TE gap above band 1 of a hexagonal photonic crystal of round holes, with plane group p6mm

Light in the plane of an infinite crystal obeys −∇·(∇H/ε) = (2πν)² H, for the field perpendicular to the plane, where ν is 1 over the vacuum wavelength. The cell is spanned by two unit vectors 120° apart. With centres in fractional coordinates, ε = 1 in a disc of radius 0.44 centred at (0, 0); and ε = 12 elsewhere. Bound max ν₁(k) and min ν₂(k) over the Brillouin zone.

Bounds, including that on |k|, are rounded outwards (lower ones down, upper ones up). So are the percentages that bound gap/midgap, which come from the printed bounds on ν.

Wave vectors are listed in the reciprocal basis, so exp(2πi G·r) is periodic for integers G = (h, j), and |G|² = (4/3)[h² + hj + j²]. The discs fill f = π×0.44²/(√3/2) ≈ 0.7023 of the cell. So 1/ε has mean 0.7271 and Fourier coefficients (11/12) × f F S, where F = 2J₁(x)/x at x = 2π|G| × radius, and S is the mean of exp(−2πi G·r) over the centres. These are the first few, with each entry calculated from unrounded values:

G | G² | x | F | S | coefficient
(1, 0) | 4/3 | 3.19 | 0.166 | 1 | 0.1067
(1, 1) | 4 | 5.53 | −0.123 | 1 | −0.0791
(2, 0) | 16/3 | 6.38 | −0.058 | 1 | −0.0375
(2, 1) | 28/3 | 8.45 | 0.064 | 1 | 0.0415
(3, 0) | 12 | 9.58 | 0.030 | 1 | 0.0194
(2, 2) | 16 | 11.06 | −0.034 | 1 | −0.0216
(3, 1) | 52/3 | 11.51 | −0.040 | 1 | −0.0256

Write [g] for a function's matrix in the kept plane waves. Ritz's method, with [1/ε], gives upper bounds. By Cauchy–Schwarz, multiplication by a positive g is at least the operator that is [1/g]⁻¹ on those waves and 0 on the rest. Apply that to g = 1/ε − 1/c, with a constant c > 12. The omitted waves then decouple and see ε = c. So replacing [1/ε] by 1/c + [1/g]⁻¹ gives lower bounds, so long as each omitted wave has |k + G|² ≥ cν².

For example, at k = (1/2, 0) keep the two waves with |k + G|² = 1/3, the next having 1. The better standing wave puts 0.7023 − 0.1164 of its squared gradient in the discs, so its Ritz value is ν² ≈ (1/3)×(0.5859/1 + 0.4141/12), and ν₁ ≤ 0.455. For ν = 0.21, c ≈ 22.68, and the replacement's smaller eigenvalue is 1/c + 1/(0.5859×1.0461 + 0.4141×25.483) ≈ 0.1337, at least ν²/|k|² ≈ 0.1323. So ν₁ ≥ 0.21 there.

Symmetry and time reversal leave 1/12 of the zone, a triangle with corners Γ = (0, 0), M = (1/2, 0) and K = (1/3, 1/3). There |k| ≤ 0.6667, so c = (least omitted |G| − 0.6667)²/0.65², rounded down, serves up to ν = 0.65. The usual inverse rule, [ε]⁻¹, is the limit c → ∞, which has no such guarantee. Where a coarse search puts the edges:

waves | next G² | c | ν₁ at K | ν₂ at M | ν₂ by the inverse rule | time
19 | 28/3 | 13.5 | [0.242, 0.453] | [0.383, 0.522] | 0.462 | 6 ms
61 | 76/3 | 45.1 | [0.279, 0.367] | [0.461, 0.512] | 0.467 | 10 ms
199 | 76 | 153 | [0.282, 0.305] | [0.470, 0.496] | 0.471 | 41 ms
595 | 676/3 | 487 | [0.283, 0.297] | [0.472, 0.487] | 0.473 | 0.5 s

With 595 waves, the symmetry points and corners have:

k | vacuum ν² | ν₁ | ν₂
Γ | 0, 4/3 (×6) | [0.000, 0.001] | [0.608, 0.646]
M | 1/3 (×2) | [0.259, 0.272] | [0.472, 0.487]
K | 4/9 (×3) | [0.283, 0.297] | [0.503, 0.521]

The quadratic form is convex in k. So on a triangle, the top Ritz value in the centre's lowest state is greatest at a corner, and bounds ν₁ from above. Five triangles give ν₁ ≤ 0.354:

corners | its ν there
Γ, (1/4, 0), (1/6, 1/6) | 0.128, 0.184, 0.217
(1/6, 1/6), (1/3, 1/12), (1/4, 1/4) | 0.210, 0.254, 0.282
(1/4, 0), M, (1/6, 1/6) | 0.191, 0.342, 0.222
(1/4, 1/4), (1/3, 1/12), K | 0.274, 0.278, 0.341
(1/3, 1/12), M, K | 0.274, 0.300, 0.354

For ν₂, take the lower-bound form, replace it by its tangent in k at the centre, and add a large penalty, of rank one, on its own lowest state there. The least eigenvalue is then at most ν₂², and concave in k, so it's least at a corner. Five triangles give ν₂ ≥ 0.443:

corners | its ν there
Γ, (1/4, 0), (1/6, 1/6) | 0.605, 0.554, 0.544
(1/6, 1/6), M, K | 0.522, 0.443, 0.455
(1/4, 0), (1/3, 1/12), (1/6, 1/6) | 0.557, 0.494, 0.555
(1/4, 0), (3/8, 0), (1/3, 1/12) | 0.554, 0.499, 0.499
(3/8, 0), M, (1/3, 1/12) | 0.498, 0.456, 0.499

Now bisect the worst cell repeatedly, each half keeping its parent's bound if that is better.

triangles | max ν₁ ≤ | min ν₂ ≥ | gap/midgap ≥ | time
1 + 1 | 0.413 | 0.385 | not proved | 0.2 s
5 + 5 | 0.354 | 0.443 | 22.3% | 1.5 s
20 + 20 | 0.298 | 0.472 | 45.1% | 6.1 s

So 0.298 < ν < 0.472 has no TE mode. Conversely ν₁ ≥ 0.283 at K and ν₂ ≤ 0.487 at M, which encloses both edges and limits the ratio to 53.0%. Before rounding, the cutoff's uncertainty in those two levels makes up 96% of the enclosures' combined width. Those two Ritz states hold 83% and 22% of their electric energy where ε = 12.

With 301 waves and other sizes:

radius | max ν₁ | min ν₂
0.38 | [0.233, 0.241] | [0.369, 0.390]
0.42 | [0.260, 0.275] | [0.436, 0.459]
0.46 | [0.315, 0.348] | [0.501, 0.519]
0.5 | [0.506, 0.572] | [0.545, 0.556]

Raising ε anywhere lowers every frequency, so 0.348 < ν < 0.436 stays free of TE modes even if each radius errs independently by up to 0.02.